Low levels of the Hellmann pseudopotential, bounded by tangent power laws

In the continuum in three dimensions, H = −½∇² + V(r) in atomic units, with V(r) = −1/r + 0.5e^(−0.1r)/r. A level (n,ℓ) has n radial nodes and angular momentum ℓ. Bound (0,0), (0,1), (1,0), (0,2), (0,3), (2,0), (2,1), (1,3) and (3,0), with errors relative to each level's binding energy.

Bounds are rounded outwards (lower ones down, upper ones up). Errors and gaps come from the printed numbers.

Here V′ = 1/r² − 0.05(10 + r)e^(−0.1r)/r² is positive, and V″ = 0.005(200 + 20r + r²)e^(−0.1r)/r³ − 2/r³. If V is a convex function of h(r), each tangent c + a h lies below V and bounds every level from below, by min–max. Concavity gives upper bounds. Any contact radius t is valid. The tables round the best t, and give the tangent's a and c, the level in the potential a h, and the bound that results. Errors are measured from the middle of the node count's intervals, in the last table.

For h = −1/r, rV″ + 2V′ = 0.005e^(−0.1r) is positive, so V is convex in h. Then a = 1 − 0.05(10 + t)e^(−0.1t) and c = −0.05e^(−0.1t). The Coulomb levels give E ≥ c − 0.5a²/N², with N = n + ℓ + 1. This is best where t³V′ = t − 0.05t(10 + t)e^(−0.1t) equals N².
level | N | t | a | c | level of a h | lower | error
(0,0) | 1 | 1.97 | 0.508517 | −0.04106 | −0.12929 | −0.1704 | 1.1%
(0,1) | 2 | 6.9 | 0.5762 | −0.02508 | −0.04150 | −0.0666 | 3.0%
(1,0) | 2 | 6.9 | 0.5762 | −0.02508 | −0.04150 | −0.0666 | 7.1%
(0,2) | 3 | 13.1 | 0.68836 | −0.01349 | −0.02632 | −0.0399 | 3.6%
(0,3) | 4 | 20 | 0.79700 | −0.006767 | −0.019850 | −0.02662 | 2.9%
(2,0) | 3 | 13.1 | 0.68836 | −0.01349 | −0.02632 | −0.0399 | 15%
(2,1) | 4 | 20 | 0.7970 | −0.00677 | −0.01985 | −0.0267 | 16%
(1,3) | 5 | 28 | 0.8845 | −0.00304 | −0.01565 | −0.0187 | 7.3%
(3,0) | 4 | 20 | 0.7970 | −0.00677 | −0.01985 | −0.0267 | 21%

For h = r², rV″ − V′ = 0.005(300 + 30r + r²)e^(−0.1r)/r² − 3/r² is negative, so V is concave in h. Then a = 0.5/t³ − 0.025(10 + t)e^(−0.1t)/t³ and c = 0.025(30 + t)e^(−0.1t)/t − 1.5/t. The oscillator gives E ≤ c + M√(0.5a), with M = 4n + 2ℓ + 3. This is best where t³V′ = t − 0.05t(10 + t)e^(−0.1t) equals 0.25M².
level | M | t | a | c | level of a h | upper | error
(0,0) | 3 | 4.2 | 0.003600 | −0.2234 | 0.1273 | −0.096 | 43%
(0,1) | 5 | 9.9 | 0.0003248 | −0.11408 | 0.06372 | −0.0503 | 22%
(1,0) | 7 | 16.4 | 0.00008433 | −0.07774 | 0.04545 | −0.0322 | 48%
(0,2) | 7 | 16.4 | 0.00008433 | −0.07774 | 0.04545 | −0.0322 | 16%
(0,3) | 9 | 24 | 0.000030591 | −0.057397 | 0.035199 | −0.0221 | 15%
(2,0) | 11 | 33 | 0.00001281 | −0.04369 | 0.02784 | −0.0158 | 55%
(2,1) | 13 | 44 | 5.675×10⁻⁶ | −0.03357 | 0.02190 | −0.0116 | 50%
(1,3) | 13 | 44 | 5.675×10⁻⁶ | −0.03357 | 0.02190 | −0.0116 | 33%
(3,0) | 15 | 57 | 2.670×10⁻⁶ | −0.02619 | 0.01733 | −0.0088 | 60%

For h = −1/√r, rV″ + 3V′/2 = 0.005(50 + 5r + r²)e^(−0.1r)/r² − 0.5/r² is negative, so V is concave in h. Then a = 2/√t − 0.1(10 + t)e^(−0.1t)/√t and c = 1/t − 0.1(5 + t)e^(−0.1t)/t. By scaling, E ≤ c + 0.5ε(2a)^(4/3), where ε is a node-count bound for −∇² − 1/√r.
level | ε | t | a | c | level of a h | upper | error
(0,0) | −0.43804 | 2.4 | 0.6614 | 0.1741 | −0.3180 | −0.143 | 15%
(0,1) | −0.28661 | 7.6 | 0.42691 | 0.05404 | −0.11608 | −0.0620 | 4.1%
(1,0) | −0.2632 | 9.3 | 0.4061 | 0.04686 | −0.09973 | −0.0528 | 15%
(0,2) | −0.2215 | 13.8 | 0.377202 | 0.038191 | −0.076059 | −0.03786 | 1.7%
(0,3) | −0.184 | 21 | 0.353597 | 0.032458 | −0.057966 | −0.02550 | 1.4%
(2,0) | −0.19755 | 17.9 | 0.3626 | 0.03451 | −0.06436 | −0.0298 | 14%
(2,1) | −0.16941 | 25 | 0.34254 | 0.03015 | −0.05116 | −0.0210 | 8.8%
(1,3) | −0.15423 | 32 | 0.323288998 | 0.026537 | −0.043115 | −0.01657 | 5.0%
(3,0) | −0.1617 | 28 | 0.3343 | 0.02855 | −0.04727 | −0.0187 | 16%

A validated node count gives the true levels. They are shown with the gap between the best bounds above, the uncertified mean radius, and the local power 1 + rV″/V′ there:
level | E between | envelope gap | ⟨r⟩ | power
(0,0) | −0.16847 and −0.16846 | 16% | 2.92 | −0.94
(0,1) | −0.06466 and −0.06465 | 7.1% | 8.49 | −0.74
(1,0) | −0.06219 and −0.06218 | 22% | 10.4 | −0.70
(0,2) | −0.038524 and −0.038523 | 5.3% | 15.1 | −0.65
(0,3) | −0.025864 and −0.025863 | 4.3% | 22.6 | −0.68
(2,0) | −0.03477 and −0.03476 | 29% | 20.6 | −0.66
(2,1) | −0.023020 and −0.023019 | 25% | 30.8 | −0.76
(1,3) | −0.017435 and −0.017434 | 12% | 36.8 | −0.82
(3,0) | −0.022158 and −0.022157 | 36% | 33.2 | −0.78

Of the eight steps between these levels in order of energy, the envelopes prove (0,0) < (0,1), (1,0) < (0,2) and (2,0) < (0,3). Convexity in −1/r itself (Baumgartner–Grosse–Martin) puts (1,0) above (0,1) and (3,0) above (2,1), in fact by 0.0025 and 0.00086. Concavity in r² puts (1,0) below (0,2) and (2,1) below (1,3), in fact by 0.024 and 0.0056.